Weighted clusters for the spin-1/2 ring-exchange model on the J₁–J₂ square lattice, J = (1, 0.5), K = −0.2

Spins 1/2 sit on the infinite J₁–J₂ square lattice. Its 2D cell has one site (A), and A(1,0) is A shifted by (1,0) cells. Each cell's four bonds form two symmetry classes:
class 1, J₁ = 1: A–A(1,0), A–A(0,1) (first neighbours, making a connected net)
class 2, J₂ = 0.5: A–A(1,1), A–A(1,−1) (second neighbours, making separate nets)
H = Σ J Sᵢ·Sⱼ + K Σ R counts each bond once, with K = −0.2 and ħ = 1. Each cell has a term R on the ring A–A(0,1)–A(1,1)–A(1,0). It is the cyclic permutation of the four spins plus its inverse. Bound the ground-state energy per site, e.

Bounds are rounded outwards (lower ones down, upper ones up). Unless stated otherwise, gaps and percentages come from the printed numbers.

Let c₁, c₂ be the means of ⟨S·S⟩ over each class and r that of ⟨R⟩ over the rings. Then e = 2c₁ + c₂ − 0.2 r. One bond has S·S = −3/4, 1/4 at total spin 0, 1, with levels −0.75, 0.25 in class 1; −0.375, 0.125 in class 2. R lies between −2 and 2. Term by term, e ≥ −2 × 0.75 − 2 × 0.375 − 0.4 = −2.6500.

Any state bounds e from above. These repeat a unit along the given cell vectors, perhaps with commuting or disjoint gates on top, so that interval arithmetic can evaluate them on the infinite lattice.
optimized unit | repeated by | e ≤
two unentangled spins | (1,1) (1,−1) | −0.25 + 10⁻⁶
one 16-site cluster | (4,0) (0,4) | −0.6000
one 16-site cluster joined by three 4-site gates | (4,0) (0,4) | −0.6005

For Anderson's cluster bound, spread one cell's total couplings, 2 for c₁, 1 for c₂ and −0.2 for r, over the matching terms in a cluster, to make an operator W. Averaged over its symmetry copies, ⟨W⟩ = e in the ground state, so e ≥ λ for its lowest eigenvalue λ. The weights can be tuned, and other terms added with weights that cancel over equivalent places, since neither changes that average. These are six of 44 clusters tried with tuned weights, each the best trade-off of bound and simplicity in its size range, except IV, picked as a weaker contrast:
I, a tetrahedron with two of its twelve neighbours: A, A(1,0), A(0,−1), A(1,−1), A(−1,−1), A(0,−2)
II, a tetrahedron with three of its twelve neighbours: A, A(1,0), A(0,−1), A(1,−1), A(−1,−2), A(−1,−1), A(0,−2)
III, A with its eight neighbours and two further sites: A, A(−1,0), A(1,0), A(0,1), A(0,−1), A(−1,1), A(−1,−1), A(1,1), A(1,−1), A(0,2), A(0,−2)
IV, a tetrahedron with eight of its twelve neighbours: A, A(1,0), A(0,−1), A(1,−1), A(−1,0), A(0,1), A(2,0), A(1,1), A(−1,−1), A(0,−2), A(2,−1), A(1,−2)
V, A with its eight neighbours and four further sites: A, A(1,0), A(−1,0), A(0,1), A(0,−1), A(1,1), A(1,−1), A(−1,1), A(−1,−1), A(2,0), A(−2,0), A(0,2), A(0,−2)
VI, a class-1 bond with its ten neighbours and four further sites: A, A(1,0), A(−1,0), A(2,0), A(0,1), A(0,−1), A(1,1), A(1,−1), A(−1,1), A(−1,−1), A(2,1), A(2,−1), A(0,2), A(0,−2), A(1,2), A(1,−2)

The table has certified lower bounds on e, with the number of free weights in brackets. The gap is from a row's best bound to the best trial state's energy, relative to 0.5505, that state's depth below the infinite-temperature energy −0.05.
cluster | sites | bonds by class | equal weights | tuned weights | added pair terms | added four-site terms | gap | seconds
I | 6 | 6+5 | −1.1301 | −0.7467 (5) | none free | −0.7424 (10) | 26% | 0.1
II | 7 | 8+6 | −0.9102 | −0.7009 (3) | none free | −0.6991 (5) | 18% | 0.1
III | 11 | 14+12 | −0.8113 | −0.6855 (6) | −0.6811 (12) | −0.6714 (115) | 13% | 6
IV | 12 | 16+14 | −0.8658 | −0.6920 (5) | −0.6901 (6) | −0.6820 (60) | 15% | 4
V | 13 | 16+16 | −0.7588 | −0.6753 (4) | −0.6733 (8) | −0.6688 (85) | 12% | 21
VI | 16 | 23+20 | −0.7828 | −0.6712 (13) | −0.6644 (29) | not run | 12% | 31
On VI, tuned weights close 61% of the gap from −0.7828 and added pair terms 3.7%. The 11 sites of III beat the 12 of IV by 0.0106.

Number the sites of V from 1 to 13. Each row's terms share its weight evenly.
for | terms | equal weight | mean in a ground state of that W | tuned weight
c₁ | 1–2, 1–3, 1–4, 1–5 | 0.5 | −0.296 | 1.27
c₁ | 2–6, 2–7, 3–8, 3–9, 4–6, 4–8, 5–7, 5–9 | 1 | −0.363 | 0.37
c₁ | 2–10, 3–11, 4–12, 5–13 | 0.5 | −0.044 | 0.36
c₂ | 1–6, 1–7, 1–8, 1–9 | 0.25 | 0.115 | 0.48
c₂ | 2–4, 2–5, 3–4, 3–5 | 0.25 | 0.101 | 0.4
c₂ | 6–10, 6–12, 7–10, 7–13, 8–11, 8–12, 9–11, 9–13 | 0.5 | −0.172 | 0.12
r | 1–4–6–2, 3–8–4–1, 5–1–2–7, 9–3–1–5 | −0.2 | 0.968 | −0.2
Equal weights let c₁ be −0.363 on 2–6 but −0.044 on the equivalent 2–10. Tuning gives these two terms the weights 0.046 and 0.090, and both means become −0.297 in a mixture of the tuned W's lowest states. For total Sᶻ = 1/2, 3/2, 5/2, 7/2, 9/2, W's lowest levels are −0.6755, −0.6755, −0.6755, −0.5411, −0.3686, and no other sector goes below the least of them. With these rounded weights, interval Cholesky factorization proves W ≥ −0.6756, so e ≥ −0.6756. The table's −0.6753 comes from a separate certificate, with the weights tuned to seven decimals.

That optimum still tells apart operators that the lattice makes equivalent. Added terms equalize the sets (a) and (b) in turn, each the best of up to four tried, using three of the four further free weights.
set | added terms | mean just before its turn | weight
(a) | S·S on 1–10, 1–11, 1–12, 1–13 | 0.040 | 0.01
(a) | S·S on 2–3, 4–5 | 0.064 | −0.044
(a) | S·S on 6–7, 6–8, 7–9, 8–9 | 0.127 | 0.034
(b) | S·S on 6–9, 7–8 | −0.042 | 0.016
(b) | S·S on 10–12, 10–13, 11–12, 11–13 | −0.114 | −0.016
The seven earlier weights are now 1.078, 0.524, 0.398, 0.435, 0.386, 0.179, −0.2. With this rounding, W ≥ −0.6735, so e ≥ −0.6735, a gain of 0.0021. With unrounded weights, the two steps bring 67% and 33% of the gain. The table's −0.6733 comes from a separate certificate, with all eight free weights tuned to seven decimals.

The best lower bound is the table's entry for VI with added pair terms, whose certificate isn't printed. So −0.6644 ≤ e ≤ −0.6005, which is 0.3505 to 0.4144 below the unentangled state's −0.25. Diagonalizing 18 sites with periods (3,3) (3,−3) gives an uncertified −0.6355.
uncertified mean | optimum of cluster VI | best trial state | difference × coefficient in e
c₁ | −0.2983 | −0.2720 | 0.0526
c₂ | 0.0975 | 0.0819 | −0.0156
r | 0.8262 | 0.6915 | 0.0269
The last column adds up to 0.0639, which is cluster VI's gap.

Retuning cluster V, without added terms, at other values of K gives these bounds, beside its uncertified means:
K | e ≥ | c₁ | c₂ | r
−0.8 | −1.2502 | −0.27 | 0.09 | 1.01
−0.6 | −1.0509 | −0.28 | 0.10 | 0.99
−0.4 | −0.8567 | −0.29 | 0.10 | 0.95
0 | −0.5302 | −0.27 | 0.01 | 0.54
0.2 | −0.6692 | −0.10 | −0.20 | −1.29
0.6 | −1.2119 | −0.13 | −0.12 | −1.39
Used as a trial state at another K, the original ground state has energy e + (r)(K + 0.2), which can't be below that row's bound. Since e ≤ −0.6005, K = 0 gives r ≥ (−0.5302 + 0.6005)/0.2 ≥ 0.351 and K = −0.8 gives r ≤ (−1.2502 + 0.6005)/(−0.6) ≤ 1.083.